A moment bootstrap for the Hubbard model on the stacked kagome lattice at n = 2/9

Spin-½ electrons move on an infinite three-dimensional lattice with sites A, B and C in each cell. Each cell's bonds, with the far end's cell offset in brackets, are of two types:
  α: A–B, A–C, B–C, B–A(1,0,0), C–A(0,1,0), B–C(1,−1,0)
  β (between layers): A–A(0,0,1), B–B(0,0,1), C–C(0,0,1)
Each site has six bonds.

  H = −Σ_bonds t T_ij + Σ_sites U d_i,

with T_ij = Σ_σ (c†_iσ c_jσ + h.c.), n_i = n_i↑ + n_i↓ and d_i = n_i↑ n_i↓. Here t = 1 and U = 6. There are n = 2/9 electrons per site, or 2/3 per cell, and e is the ground-state energy per site. Which families of operators raise the lower bound on e most?

Bounds on e are rounded outwards (lower ones down, upper ones up). Gaps and percentages come from the rounded bounds.

For any operators O_a, the matrix ⟨O_a† O_b⟩ is positive semidefinite. The expectation values (moments) of a ground state averaged over the symmetries of H obey this. So the least energy of all symmetric moments that do, and that have the given density, is a lower bound, which a sum of squares certifies. Sites are named by position, so B100 is site B of cell (1,0,0). The equation of motion
  [c↑(A111), H] = −[c↑(B011) + c↑(C101) + c↑(A110) + c↑(B111) + c↑(C111) + c↑(A112)] + 6 n↓(A111) c↑(A111)
suggests which O to try.

Positive density matrices on single bonds, kept throughout, give e ≥ −1.3334. At that optimum the amplitudes g = ⟨c†_i↑ c_j↑⟩ around a site have Σg² = 6 × 0.111² ≈ 0.074, within Pauli's limit ⟨n↑⟩(1 − ⟨n↑⟩) = 0.111 × 0.889 ≈ 0.099. Operators are taken from windows: those of radius 0 to 2, counted in bonds, around the sites A000 B000 hold 2, 11 and 35 sites. Taking as O every c_i and c†_i in the largest window gives −1.0374. That optimum has Σg² = 4 × 0.086² + 2 × 0.087² ≈ 0.045. The site is empty, spin up, spin down or doubly occupied with probabilities 0.778, 0.111, 0.111 and 0, for which Cauchy–Schwarz allows 0.111(√0.778 + √0)² ≈ 0.086. Adding b_iσ = (2n_i,−σ − 1)c_iσ gives −1.0113. With windows of radius 0, 1 and 2 this bound is −1.3334, −1.1925 and −1.0113.

Upper bounds come from trial states. Uncorrelated sites, filled at random so as to minimize just the on-site terms, have energy 0. A Hartree–Fock state with no appreciable local spins and about equal densities on all sites gives e ≤ −0.8978. Separate rods holding 2/3 of the bonds, in matrix-product states of bond dimension 50, give e ≤ −0.7690. A gap is the distance from a lower bound to −0.8978, relative to the energy 0.8978 gained over the uncorrelated sites.

Each round now tries every remaining family and keeps the best. One-site operators fill the window of radius 2, and the others that of radius 1, which has 15 bonds. Here a pair i, j is a bond; l is two bonds from i; ñ_i = n_i − 1; S is the spin. Adjoints and all spin components are included. The 4-site ρ is the density matrix of the sites A000 B000 A001 B001. A ground state also has ⟨[H, O]⟩ = 0, which is tried for number-conserving O of low degree whose equation needs no new moments. Trials above a size limit were skipped. Each entry is the rise of the rounded lower bound, in percent of the distance 0.1135 from −1.0113 to the upper bound, and 0 stands for anything under 0.05.
family | new moments at first | round 1 | round 2 | round 3 | round 4 | round 5
{n_i, n_i², S_i, c†_i c_j} | 388 | 0 | 0.1 | 0.1 | not tried | not tried
{c_i c_i, c_i c_j} | 135 | 0 | 0 | 0 | 0 | 0
ñ_i c_j | 268 | 7.7 | 0.7 | kept | kept | kept
S_i c_j | 334 | 13.5 | kept | kept | kept | kept
c†_i c_j c_j | 269 | 0.1 | 0.4 | 0.4 | kept | kept
S_i S_j | 68 | 0 | 0 | 0 | 0 | 0
S_i b_j | 334 | 8.8 | 0.6 | 0.3 | not tried | not tried
S_i c_l | 792 | 1.3 | 0.4 | not tried | not tried | not tried
4-site ρ | 275 | 0.1 | 0.3 | 0.3 | 0.2 | 0.1
⟨[H, O]⟩ = 0 | 0 | 0 | 0 | 0 | 0.3 | kept
Most of what S_i b_j offered in round 1 is also supplied by S_i c_j. Most of what ñ_i c_j offered in round 1 is also supplied by S_i c_j.

In the ladder each row adds to those above it. The last columns are some uncertified means at one optimum. Sums and limits use their unrounded values.
added | moments | largest matrix | seconds for this solve alone | lower bound | gap | d_i | T_ij on α | T_ij on β | S_i·S_j on α | S_i·S_j on β | Σg² | its Cauchy–Schwarz limit
bonds only | 18 | 4 | <0.1 | −1.3334 | 49% | 0.000 | 0.444 | 0.444 | 0.000 | 0.000 | 0.074 | 0.086
c_i | 54 | 35 | <0.1 | −1.0374 | 16% | 0.000 | 0.345 | 0.347 | −0.008 | −0.008 | 0.045 | 0.086
b_i | 133 | 70 | 0.2 | −1.0113 | 13% | 0.001 | 0.339 | 0.336 | −0.039 | −0.040 | 0.043 | 0.091
S_i c_j | 467 | 100 | 1 | −0.9960 | 11% | 0.004 | 0.340 | 0.339 | −0.008 | −0.008 | 0.043 | 0.096
ñ_i c_j | 846 | 130 | 3 | −0.9952 | 11% | 0.004 | 0.340 | 0.339 | −0.008 | −0.008 | 0.043 | 0.096
c†_i c_j c_j | 1337 | 160 | 7 | −0.9947 | 11% | 0.004 | 0.340 | 0.339 | −0.008 | −0.007 | 0.043 | 0.096
⟨[H, O]⟩ = 0 | 1337 | 160 | 7 | −0.9944 | 11% | 0.004 | 0.340 | 0.339 | −0.008 | −0.007 | 0.043 | 0.096
4-site ρ | 1552 | 160 | 9 | −0.9943 | 11% | 0.004 | 0.340 | 0.339 | −0.008 | −0.009 | 0.043 | 0.096

From the bound −0.9943 after round 5, leaving out c_i costs 0.0906; b_i costs 0.0080; S_i c_j costs 0.0068; ñ_i c_j costs 0.0009; c†_i c_j c_j costs 0.0006; ⟨[H, O]⟩ = 0 costs 0.0002; 4-site ρ costs 0.0001.

The gap 0.0965 of the best bound splits among the terms of H by the difference of their uncertified means:
term | coefficient per site | mean in the bound | in the best trial state | part of the gap
d_i | 6 | 0.0042 | 0.0124 | 0.0492
T_ij on α bonds | −2 | 0.3399 | 0.3203 | 0.0392
T_ij on β bonds | −1 | 0.3394 | 0.3313 | 0.0081

Result: −0.9943 ≤ e ≤ −0.8978, a gap of 11%.